# A lower bound from local energies: 6 electrons in 6 orbitals of aniline with its H8–N–C2–C3 dihedral at 150°

Aniline (C₆H₇N, SMILES Nc1ccccc1, with its heavy atoms numbered from the left), turned about its N–C2 bond so that the dihedral H8–N–C2–C3 is 150° (from 22°). Bond lengths in Å: C2–C3, C4–C5, C5–C6 1.39; C3–C4, C6–C7 1.38; C2–C7 1.40. We keep 6 electrons in 6 atom-centred combinations of RHF/6-31G orbitals, and freeze the other 44. They are 1 = p(C2), 2 = p(C3), 3 = p(C4), 4 = p(C5), 5 = p(C6), 6 = p(C7). Only the Coulomb integrals (pp|qq) are kept, and the mean field of the others is included in h. Off-diagonal elements of h that are smaller than 20 millihartree are dropped.

H = Σ h_pq E_pq + ½ Σ (pq|rs) (E_pq E_rs − δ_qr E_ps), where E_pq = a†_p↑ a_q↑ + a†_p↓ a_q↓. It is defined by these rounded integrals, in units of 5 millihartree, with h_pq = h_qp and (pq|rs) = (qp|rs) = (rs|pq). Any others are zero.
h11 = −308, h22 = −320, h33 = −320, h44 = −320, h55 = −320, h66 = −320, h12 = −30, h16 = −30, h23 = −29, h34 = −28, h45 = −28, h56 = −29
(11|11) = 127, (11|22) = 65, (11|33) = 41, (11|44) = 36, (11|55) = 41, (11|66) = 65, (22|22) = 123, (22|33) = 65, (22|44) = 41, (22|55) = 36, (22|66) = 41, (33|33) = 126, (33|44) = 65, (33|55) = 41, (33|66) = 36, (44|44) = 124, (44|55) = 65, (44|66) = 41, (55|55) = 126, (55|66) = 65, (66|66) = 124

Proved bounds are rounded outwards, and the gaps between them come from the printed numbers. Means, estimates and other approximate numbers below are rounded one at a time, so a list of them can miss its exact total in the last digit, and one that shows as zero may just be small. The bounds and gains that are used to compare choices come from unrounded coefficients, so a proof with rounded ones can differ from them. Choices that are combined are tuned again together, so their gains do not simply add.

The aim is to bound the lowest energy E with three up and three down electrons from below, using only a guess at the sizes of the ground state's amplitudes.

## A trial state

For an upper bound use a Gutzwiller state ψ. Start from the determinant with these molecular orbitals, given as unnormalized combinations of orbitals 1 to 6:
two electrons in each of (12, 20, 13, 0, −6, 0), (12, 0, −6, 0, 13, 20) and (−6, 0, 13, 20, 13, 0)
Expand it in occupations of the original orbitals, and multiply each term by g_p for every doubly occupied p, with g = (0.7, 0.7, 0.7, 0.7, 0.7, 0.7).
Let z1 be the number of electrons in orbital 1 minus one, m1 its up electrons minus its down electrons, and so on. Summing exactly over the determinants of ψ gives, after rounding,
⟨z⟩ ≈ (−0.08, 0.05, −0.02, 0.02, −0.02, 0.05)
⟨z²⟩ ≈ (0.38, 0.38, 0.38, 0.38, 0.38, 0.38)
The off-diagonal elements of h contribute −221.3913 to its energy and the rest of H −1091.1288, both rounded up, so E ≤ −1312.52.

## One square for each pair of determinants

Choose any positive number u_I for each determinant I. If H connects I and J by the element t, take the vector v = u_J |I⟩ ± u_I |J⟩, with the sign of t. The nonnegative operator |t| v v†/(u_I u_J) has that same element, and has |t| u_J/u_I and |t| u_I/u_J on its diagonal. Subtracting one of these for every such pair leaves a diagonal operator, with the values
e_I = H_II − Σ_J |H_IJ| u_J/u_I, summed over J ≠ I.
So E is at least the lowest of these local energies, which is Barta's inequality. The off-diagonal elements of H are the h_pq, for an electron that moves between p and q. Measure the local energies from −1164, the lowest H_II, and write a determinant by what each orbital holds.

Taking every u = 1 gives Gershgorin's bound.

The lowest local energies are those of these determinants, and of any with the same sum:
|↑↓↑↓↑↓⟩: 0 − 4·30 − 4·29 − 4·28 = −348
|02↑↓↑↓⟩: 46 − 4·28 − 3·30 − 3·29 = −243
|0↑↓↑↓2⟩: 47 − 4·28 − 3·30 − 3·29 = −242
So E ≥ −1164 − 348 = −1512. The mean local energy, weighted by u², is about −95.70.
That mean is the energy of u itself when the signs are ignored, so no choice of u can give a bound above it.

## Improving the guess

Raising u for a determinant raises its own local energy and lowers its neighbours'. So u should grow where the local energy is lowest. Take u to be a product of factors g^f, like a Jastrow factor, where each f is a simple function of the occupations. These are the families to try:
- each orbital's charge: z1, z2, z3, z4, z5, z6
- Gutzwiller factors: z1², z2², z3², z4², z5², z6²
- spins across the strong hops: m1 m2, m1 m6, m2 m3, m3 m4, m4 m5, m5 m6
- charges across the strong hops: z1 z2, z1 z6, z2 z3, z3 z4, z4 z5, z5 z6
- both ends of a strong hop charged: z1² z2², z1² z6², z2² z3², z3² z4², z4² z5², z5² z6²
- other pairs of charges: z1 z3, z1 z5, z2 z4, z2 z6, z3 z5, z4 z6
A family is promising if it accounts for much of the variation in the local energy. So each round shows the share of its variance, weighted by u², that a least-squares fit gains from the family. But the bound depends only on the lowest local energies, so a family helps only if it tells those determinants from their neighbours. The last column is the lowest local energy with that family added, when all the g are tuned to make it highest (computed, not proved). We take the best by that column, for up to four rounds. After each choice we tune the g with a preference for values near 1, round them, and then adjust them in steps of 0.01 to raise the bound. That preference, as well as the rounding, can leave the bound below the value in the table.

## Round 1

| family | share of the variance | lowest local energy |
| --- | --- | --- |
| each orbital's charge | 1% | −348.0 |
| Gutzwiller factors | 31% | −298.6 |
| spins across the strong hops | 28% | −271.2 |
| charges across the strong hops | 34% | −324.0 |
| both ends of a strong hop charged | 17% | −324.0 |
| other pairs of charges | 32% | −348.0 |

Take spins across the strong hops. Tuning, rounding and adjusting the g gives
u = 0.92^(m1 m2) · 0.92^(m1 m6) · 0.92^(m2 m3) · 0.92^(m3 m4) · 0.92^(m4 m5) · 0.92^(m5 m6)

The lowest local energies are those of these determinants, and of any with the same sum, where the ratios are shown rounded:
|↑↓↑↓↑↓⟩: 0 − 348·0.77869 ≈ −270.98
|020202⟩: 107 − 348·1.08696 ≈ −271.26
|202020⟩: 139 − 348·1.08696 ≈ −239.26
So E ≥ −1164 − 271.27 = −1435.27. The mean local energy, weighted by u², is about −105.03.

## Round 2

| family | share of the variance | lowest local energy |
| --- | --- | --- |
| each orbital's charge | 1% | −260.6 |
| Gutzwiller factors | 16% | −240.5 |
| charges across the strong hops | 42% | −213.0 |
| both ends of a strong hop charged | 8% | −213.0 |
| other pairs of charges | 30% | −199.3 |

Take other pairs of charges. Tuning, rounding and adjusting the g gives
u = 0.83^(m1 m2) · 0.83^(m1 m6) · 0.83^(m2 m3) · 0.83^(m3 m4) · 0.83^(m4 m5) · 0.83^(m5 m6) · 1.08^(z1 z3) · 1.07^(z1 z5) · 1.07^(z2 z4) · 1.11^(z2 z6) · 1.09^(z3 z5) · 1.07^(z4 z6)

The lowest local energies are those of these determinants, and of any with the same sum, where the ratios are shown rounded:
|↑↓↑↑↓↓⟩: 0 − 118·0.8300 − 56·1.2048 − 60·0.5718 ≈ −199.72
|0↑20↓2⟩: 98 − 58·2.0210 − 58·0.9591 − 29·1.1204 − 29·1.0900 − 30·1.0411 − 28·1.0504 ≈ −199.59
|↑20↓20⟩: 109 − 58·2.11600 − 56·1.09000 − 58·1.00422 − 30·1.12037 − 30·1.09972 ≈ −199.62
So E ≥ −1164 − 199.72 = −1363.72. The mean local energy, weighted by u², is about −123.30.

## Round 3

| family | share of the variance | lowest local energy |
| --- | --- | --- |
| each orbital's charge | 2% | −196.8 |
| Gutzwiller factors | 9% | −199.2 |
| charges across the strong hops | 24% | −199.3 |
| both ends of a strong hop charged | 4% | −199.3 |

None of these closes a twentieth of the gap between the previous table's best and the upper bound, so stop.

## Where the slack is

The bound is about 51.20 below the upper bound. In ψ the squares account for 7.58 of that, and local energies above the lowest for 43.62. A perfect u would make all the local energies equal, and give about −1316.47 (computed, not proved), which is the lowest energy if every off-diagonal element of H is made negative. That is E itself, to these digits, so the fermions' signs cost nothing here.

## Result

So −1363.72 ≤ E ≤ −1312.52 is proved for this Hamiltonian. The window is 51.20 wide (about 256 millihartree). Diagonalizing in floating point gives E ≈ −1316.47, which isn't part of the proof.